The F–Kr midpoint density in krypton difluoride from density matrices under an energy cap

Krypton difluoride, KrF₂, is linear, in the order F–Kr–F along z. It has F–Kr = 1.91 Å. Ĥ is the Coulomb Hamiltonian of 10 electrons (44 more are frozen) in 8 orbitals: 2πg⁴ 4πu⁴ 8σg² of Hartree–Fock (RHF) in cc-pVDZ, and the span of their 3 most occupied MP2 natural virtuals. Its rounded integrals define a finite-basis problem, not the continuum one. Energies are in mEh, with totals counted from E(RHF) = −2950.573 Eh. The Fock levels are 2πg −632 (100% on F), 4πu −571 (60% on F), 8σg −515 (97% on F), 6σu 96 and 3πg 1189. Percentages are uncertified weights of orbitals on sets of like atoms and, below, of vectors in excitations i → a of the RHF determinant (only the largest are listed).

ψ is the lowest of 178 ¹Ag states (in D₂h), and A is the F–Kr midpoint density, the density of all electrons halfway between those nuclei, averaged over the 2 such bonds (in a₀⁻³). Operators are projected on these states. Enclose ⟨A⟩ in ψ by semidefinite programs over the 196 elements of the one- and two-electron density matrices, given the electron number N, the spin S and an upper bound U on the energy. Bounds are rounded outwards. Widths are taken from the printed bounds; other table entries, intermediate steps and diagnostics use unrounded values.

The one-electron matrix of A has the rounded eigenvalues 0 (×6), 0.00941, 0.01332, and the frozen electrons add 0.10411. Filling the unrounded ones from either end with 5 pairs gives A₋ = 0.1041 ≤ A ≤ A₊ = 0.1496. Every state has ⟨O†O⟩ ≥ 0 for O ~ aa (D), a†a† (Q) and a†a (G), and ⟨O†O + OO†⟩ ≥ 0 for aaa (T1) and a†aa (T2). For O ~ a†a that keep its spin and spatial symmetry, the eigenstate ψ also obeys 2 Brillouin equations ⟨[Ĥ, O]⟩ = 0 (B) and, being the lowest, stability, ⟨[O†, [Ĥ, O]]⟩ ≥ 0 (St). So ⟨A⟩ lies between the extremes of A over all density matrices that pass these tests and have ⟨Ĥ⟩ ≤ U; no gap is needed. With U = −69.79, from full CI, verified dual solutions give these intervals, whose widths are in units of 0.000351, the distance from RHF's 0.122921 to the uncertified true 0.123272:
conditions | largest block | seconds | energy ≥ | ⟨A⟩ | width
D and occupations ≤ 2 | 10 | 0.14 | −8854 | [0.1041, 0.1496] | 130
DQ | 10 | 0.20 | −280 | [0.1219, 0.1394] | 50
DQG | 12 | 0.38 | −75.9 | [0.12311, 0.12400] | 2.5
DQG + B | 12 | 0.38 | −75.9 | [0.12311, 0.12400] | 2.5
DQG + T1 + T2 | 74 | 4.5 | −70.04 | [0.12322, 0.12335] | 0.37
DQG + T1 + T2 + B | 74 | 4.5 | −70.04 | [0.12322, 0.12335] | 0.37

B removes under 3% of the DQG width. It cannot raise the energy bound, since the relaxed set is closed under orbital rotations. T1 and T2 take the distance from that bound to U from 6.11 to 0.25, for which a square-root law predicts a width of 0.00089×√(0.25/6.11) ≈ 0.00018; it is 0.00013. Keeping occupations between 0 and 2, DQG + B gives [0.12310, 0.12407] without D, [0.1230, 0.1261] without Q and [0.1219, 0.1394] without G.

On states of this N and S, with the squares O†O sorted by O's spin, the DQG certificates read, with rounded multipliers, A − 0.12311 ⪰ 1.75×10⁻⁵(U − Ĥ) + squares, whose mean in ψ includes 55% from singlet G, 19% from triplet Q and 19% from triplet G; and 0.12400 − A ⪰ 6.45×10⁻⁵(U − Ĥ) + squares, whose mean in ψ includes 59% from singlet G, 12% from triplet G and 12% from singlet Q. DQG's extreme one-electron density matrices (uncertified) differ most in:
element | of A | at the minimum | in ψ | at the maximum
6σu | 0.01332 | 0.045 | 0.087 | 0.160
8σg | 0.00941 | 1.957 | 1.915 | 1.887
4πu (one orbital) | 0 | 1.995 | 1.995 | 1.979
2πg (one orbital) | 0 | 1.997 | 1.997 | 1.987
The minimum has a violated doublet T2 condition, led by a†(2πg) a(4πu) a(3πg). The maximum has a violated doublet T2 condition, led by a†(3πg) a(4πu) a(3πg).

Looser caps give these intervals, beside the extremes over genuine states under the same cap:
cap U | all ¹Ag states (uncertified) | DQG | DQG + B | DQG + B + St
none | – | [0.1041, 0.1496] | [0.1041, 0.1496] | [0.1041, 0.1496]
0 (RHF) | [0.1226, 0.1270] | [0.1225, 0.1278] | [0.1225, 0.1278] | [0.1225, 0.1278]
−68.0 (CISD) | [0.12314, 0.12346] | [0.1230, 0.1242] | [0.1230, 0.1242] | [0.1230, 0.1242]
−69.79 (full CI) | [0.123260, 0.123284] | [0.12311, 0.12400] | [0.12311, 0.12400] | [0.12311, 0.12400]

The RHF value, 0.122921, is first excluded by DQG, and DQG + T1 + T2 proves that correlation in this space raises ⟨A⟩ by 0.00029 to 0.00043 a₀⁻³.